Gap between bands −2 and −1 of a Dirac cone in a hexagonal superlattice with plane group p6mm

In the infinite plane, H = σ·p + U + mσz with p = −i∇ and

U = 0
m = 0.2 − 0.4 C₁ − 0.3 C₂
C₁ = cos x + cos y + cos(x − y)
C₂ = cos 3x + cos 3y + cos(3x − 3y)

The coordinates are the phases of the reciprocal basis vectors b₁ and b₂, the second anticlockwise of the first, and energies are in units of ħ|b₁| times the cone's velocity. Reciprocal vectors G = (h, j) have integer entries, and |G|² = h² + hj + j². Number the bands in order as …, −1, 1, …, continuing from the bare cones. Bound Δ = min E₋₁(k) − max E₋₂(k).

Bounds, including those on ‖W‖ and |k| below, are rounded outwards (lower ones down, upper ones up). Percentages and bounds on Δ come from the printed numbers.

Subdivision and term-by-term estimates bound the two entries of W = U + mσz: −1.9 ≤ 0.2 − 0.4 C₁ − 0.3 C₂ ≤ 1.1 and −1.1 ≤ −0.2 + 0.4 C₁ + 0.3 C₂ ≤ 1.9. So ‖W‖ ≤ 1.9.

H has no lowest level, so a truncated matrix A gives no bound by itself. In the window |E| < 0.97, and for |k| ≤ 0.578, an omitted wave keeps a margin d = |G| − 0.578 − 1.9 − 0.97. If every d is positive, the omitted block of H − E has an inverse between ±1/d, even while W is being switched on. So by the Schur complement, with N states kept, bands −2 and −1 lie between levels N/2 − 1 and N/2 of A − R and the same levels of A + R, where R = Σ W|p⟩⟨p|W/d over the omitted states. A bound counts only if it falls inside the window. Where a coarse search puts the edges:

states | least d | E₋₂ at K, in A | certified | E₋₁ at K, in A | certified
14 | (√3 − 0.578) − 2.87 ≈ −1.72 | −0.6602 | no bound | −0.3234 | no bound
38 | (√7 − 0.578) − 2.87 ≈ −0.80 | −0.6418 | no bound | −0.3578 | no bound
86 | (√13 − 0.578) − 2.87 ≈ 0.16 | −0.6312 | [−0.86, −0.30] | −0.3531 | [−0.55, 0.03]
170 | (√25 − 0.578) − 2.87 ≈ 1.55 | −0.6365 | [−0.6375, −0.6355] | −0.3603 | [−0.3611, −0.3595]
242 | (√36 − 0.578) − 2.87 ≈ 2.55 | −0.63657 | [−0.63673, −0.63641] | −0.36022 | [−0.36037, −0.36008]

In A, E₋₂ is too low with 14 or 38 states and too high with 86 states, and E₋₁ is too high with 14, 38 or 86 states. The lattice's symmetries, with the spin turned to match and time reversed for each reflection, leave 1/12 of the zone, a triangle with corners Γ = (0, 0), M = (1/2, 0) and K = (1/3, 1/3).

k | bare cones | E₋₂ | E₋₁
Γ | −1.00, 0 | [−0.836, −0.834] | [−0.161, −0.159]
M | −0.50, −0.50 | [−0.651, −0.649] | [−0.338, −0.337]
K | −0.58, −0.58 | [−0.637, −0.636] | [−0.361, −0.360]

A is affine in k. On a triangle, the top Ritz value of A + R in the centre's states up to band −2 is convex, and so greatest at a corner. Six triangles give E₋₂ ≤ −0.608:

corners | top Ritz value there
Γ, (1/4, 0), (1/6, 1/6) | −0.824, −0.734, −0.711
(1/6, 1/6), (1/3, 1/12), (1/4, 1/4) | −0.712, −0.670, −0.650
(1/4, 0), M, (1/6, 1/6) | −0.730, −0.608, −0.709
(1/4, 1/4), (1/3, 1/12), K | −0.654, −0.660, −0.614
(1/3, 1/12), (5/12, 1/6), K | −0.654, −0.640, −0.617
(1/3, 1/12), M, (5/12, 1/6) | −0.662, −0.642, −0.637

For E₋₁, add to A − R a large multiple of the projector on the centre's states up to band −2. By its rank, the least eigenvalue is still at most the level that bounds E₋₁. That is concave, and so least at a corner. Six triangles give E₋₁ ≥ −0.384:

corners | least eigenvalue there
Γ, (1/4, 0), (1/6, 1/6) | −0.169, −0.253, −0.277
(1/6, 1/6), (1/3, 1/12), (1/4, 1/4) | −0.276, −0.318, −0.343
(1/4, 0), M, (1/6, 1/6) | −0.256, −0.380, −0.278
(1/4, 1/4), (1/3, 1/12), K | −0.339, −0.328, −0.384
(1/3, 1/12), (5/12, 1/6), K | −0.334, −0.352, −0.380
(1/3, 1/12), M, (5/12, 1/6) | −0.327, −0.344, −0.355

Conversely, E₋₂ ≥ −0.63673 at K and E₋₁ ≤ −0.36008 there too, so Δ ≤ 0.27665. The slack is the distance to that, as a share of its size. Now bisect the worst cell repeatedly, each half keeping its parent's bound if that is better.

triangles | max E₋₂ ≤ | min E₋₁ ≥ | Δ ≥ | slack | time
6 + 6 | −0.608 | −0.384 | 0.224 | 19% | 1.5 s
24 + 24 | −0.63624 | −0.36046 | 0.27578 | 0.31% | 6.3 s

So 0.27578 ≤ Δ ≤ 0.27665. Discarding the cells whose bounds rule them out puts the maximum within 0.073 of K and the minimum within 0.037 of K, up to symmetry.